Pair creation of bosons on a star with three arms

The a are boson annihilation operators. Enclose the lowest eigenvalue E₀ of
  (a) H = 8a₁†a₁ + 8a₂†a₂ + 8a₃†a₃ + 8a₄†a₄ + (3a₁a₂ + 3a₁a₃ + 3a₁a₄ + h.c.)
  (b) H = 7a₁†a₁ + 5a₂†a₂ + 5a₃†a₃ + 5a₄†a₄ + (2a₁a₂ + 2a₁a₃ + 2a₁a₄ + h.c.)
  (c) H = 8a₁†a₁ + 11a₂†a₂ + 11a₃†a₃ + 11a₄†a₄ + (3a₁a₂ + 3a₁a₃ + 3a₁a₄ + h.c.)
  (d) H = 9a₁†a₁ + 6a₂†a₂ + 6a₃†a₃ + 6a₄†a₄ + (2a₁a₂ + 2a₁a₃ + 2a₁a₄ + h.c.)

Bounds are rounded outwards (lower ones down, upper ones up). Percentages come from the rounded numbers as printed.

(a) Write |A|² for A†A, and share each pair term between the squares of its two sites:
  |14a₁ + 3a₂† + 3a₃† + 3a₄†|² = 27 + 196a₁†a₁ + 9a₂†a₂ + 9a₃†a₃ + 9a₄†a₄ + (42a₁a₂ + 42a₁a₃ + 42a₁a₄ + 9a₃†a₂ + 9a₄†a₂ + 9a₄†a₃ + h.c.)
  |3a₁† + 14a₂|² = 9 + 9a₁†a₁ + 196a₂†a₂ + (42a₁a₂ + h.c.)
  |3a₁† + 14a₃|² = 9 + 9a₁†a₁ + 196a₃†a₃ + (42a₁a₃ + h.c.)
  |3a₁† + 14a₄|² = 9 + 9a₁†a₁ + 196a₄†a₄ + (42a₁a₄ + h.c.)
Subtracting these from H with weights 1/28, 1/28, 1/28, 1/28 leaves R, where
  28R = −54 + a₁†a₁ + 19a₂†a₂ + 19a₃†a₃ + 19a₄†a₄ − (9a₃†a₂ + 9a₄†a₂ + 9a₄†a₃ + h.c.).
Its quadratic part is diagonally dominant, hence nonnegative, so E₀ ≥ −27/14 ≥ −1.9286.

For an upper bound, take (6 − a₁†a₂† − a₁†a₃† − a₁†a₄†)|0⟩. With amplitudes v₀ and vᵢⱼ, pair couplings g and frequencies ω, the energy is 2v₀Σ gᵢⱼvᵢⱼ + Σ (ωᵢ + ωⱼ)vᵢⱼ² over the squared norm. So ⟨H⟩ = [12·(−9) + 16 + 16 + 16]/39 = −20/13 ≤ −1.5384.

Hence −1.9286 ≤ E₀ ≤ −1.5384, a gap of 25% of the trial energy's depth below the vacuum (at 0). Numerically (uncertified) E₀ ≈ −1.9172, so the upper bound has 97% of the slack.

(b) Take
  |6a₁ + a₂† + a₃† + a₄†|² = 3 + 36a₁†a₁ + a₂†a₂ + a₃†a₃ + a₄†a₄ + (6a₁a₂ + 6a₁a₃ + 6a₁a₄ + a₃†a₂ + a₄†a₂ + a₄†a₃ + h.c.)
  |a₁† + 4a₂|² = 1 + a₁†a₁ + 16a₂†a₂ + (4a₁a₂ + h.c.)
  |a₁† + 4a₃|² = 1 + a₁†a₁ + 16a₃†a₃ + (4a₁a₃ + h.c.)
  |a₁† + 4a₄|² = 1 + a₁†a₁ + 16a₄†a₄ + (4a₁a₄ + h.c.)
Subtracting these from H with weights 1/6, 1/4, 1/4, 1/4 leaves R, where
  12R = −15 + 3a₁†a₁ + 10a₂†a₂ + 10a₃†a₃ + 10a₄†a₄ − (2a₃†a₂ + 2a₄†a₂ + 2a₄†a₃ + h.c.).
Its quadratic part is diagonally dominant, hence nonnegative, so E₀ ≥ −5/4 = −1.25.

For an upper bound, take (13 − 2a₁†a₂† − 2a₁†a₃† − 2a₁†a₄†)|0⟩. So ⟨H⟩ = [26·(−12) + 12·4 + 12·4 + 12·4]/181 = −168/181 ≤ −0.9281.

Hence −1.25 ≤ E₀ ≤ −0.9281, a gap of 35% of the trial energy's depth below the vacuum (at 0). Numerically E₀ ≈ −1.1010, so the upper bound has 54% of the slack.

(c) Take
  |14a₁ + 2a₂† + 3a₃† + 3a₄†|² = 22 + 196a₁†a₁ + 4a₂†a₂ + 9a₃†a₃ + 9a₄†a₄ + (28a₁a₂ + 42a₁a₃ + 42a₁a₄ + 6a₃†a₂ + 6a₄†a₂ + 9a₄†a₃ + h.c.)
  |a₁† + 5a₂|² = 1 + a₁†a₁ + 25a₂†a₂ + (5a₁a₂ + h.c.)
  |3a₁† + 20a₃|² = 9 + 9a₁†a₁ + 400a₃†a₃ + (60a₁a₃ + h.c.)
  |3a₁† + 20a₄|² = 9 + 9a₁†a₁ + 400a₄†a₄ + (60a₁a₄ + h.c.)
Subtracting these from H with weights 1/28, 2/5, 1/40, 1/40 leaves R, where
  140R = −229 + 21a₁†a₁ + 120a₂†a₂ + 95a₃†a₃ + 95a₄†a₄ − (30a₃†a₂ + 30a₄†a₂ + 45a₄†a₃ + h.c.).
Its quadratic part is diagonally dominant, hence nonnegative, so E₀ ≥ −229/140 ≥ −1.6358.

For an upper bound, take (7 − a₁†a₂† − a₁†a₃† − a₁†a₄†)|0⟩. So ⟨H⟩ = [14·(−9) + 19 + 19 + 19]/52 = −69/52 ≤ −1.3269.

Hence −1.6358 ≤ E₀ ≤ −1.3269, a gap of 23% of the trial energy's depth below the vacuum (at 0). Numerically E₀ ≈ −1.5470, so the upper bound has 71% of the slack.

(d) Take
  |8a₁ + a₂† + a₃† + a₄†|² = 3 + 64a₁†a₁ + a₂†a₂ + a₃†a₃ + a₄†a₄ + (8a₁a₂ + 8a₁a₃ + 8a₁a₄ + a₃†a₂ + a₄†a₂ + a₄†a₃ + h.c.)
  |a₁† + 5a₂|² = 1 + a₁†a₁ + 25a₂†a₂ + (5a₁a₂ + h.c.)
  |a₁† + 5a₃|² = 1 + a₁†a₁ + 25a₃†a₃ + (5a₁a₃ + h.c.)
  |a₁† + 5a₄|² = 1 + a₁†a₁ + 25a₄†a₄ + (5a₁a₄ + h.c.)
Subtracting these from H with weights 1/8, 1/5, 1/5, 1/5 leaves R, where
  40R = −39 + 16a₁†a₁ + 35a₂†a₂ + 35a₃†a₃ + 35a₄†a₄ − (5a₃†a₂ + 5a₄†a₂ + 5a₄†a₃ + h.c.).
Its quadratic part is diagonally dominant, hence nonnegative, so E₀ ≥ −0.975.

For an upper bound, take (8 − a₁†a₂† − a₁†a₃† − a₁†a₄†)|0⟩. So ⟨H⟩ = [16·(−6) + 15 + 15 + 15]/67 = −51/67 ≤ −0.7611.

Hence −0.975 ≤ E₀ ≤ −0.7611, a gap of 28% of the trial energy's depth below the vacuum (at 0). Numerically E₀ ≈ −0.8479, so the lower bound has 59% of the slack.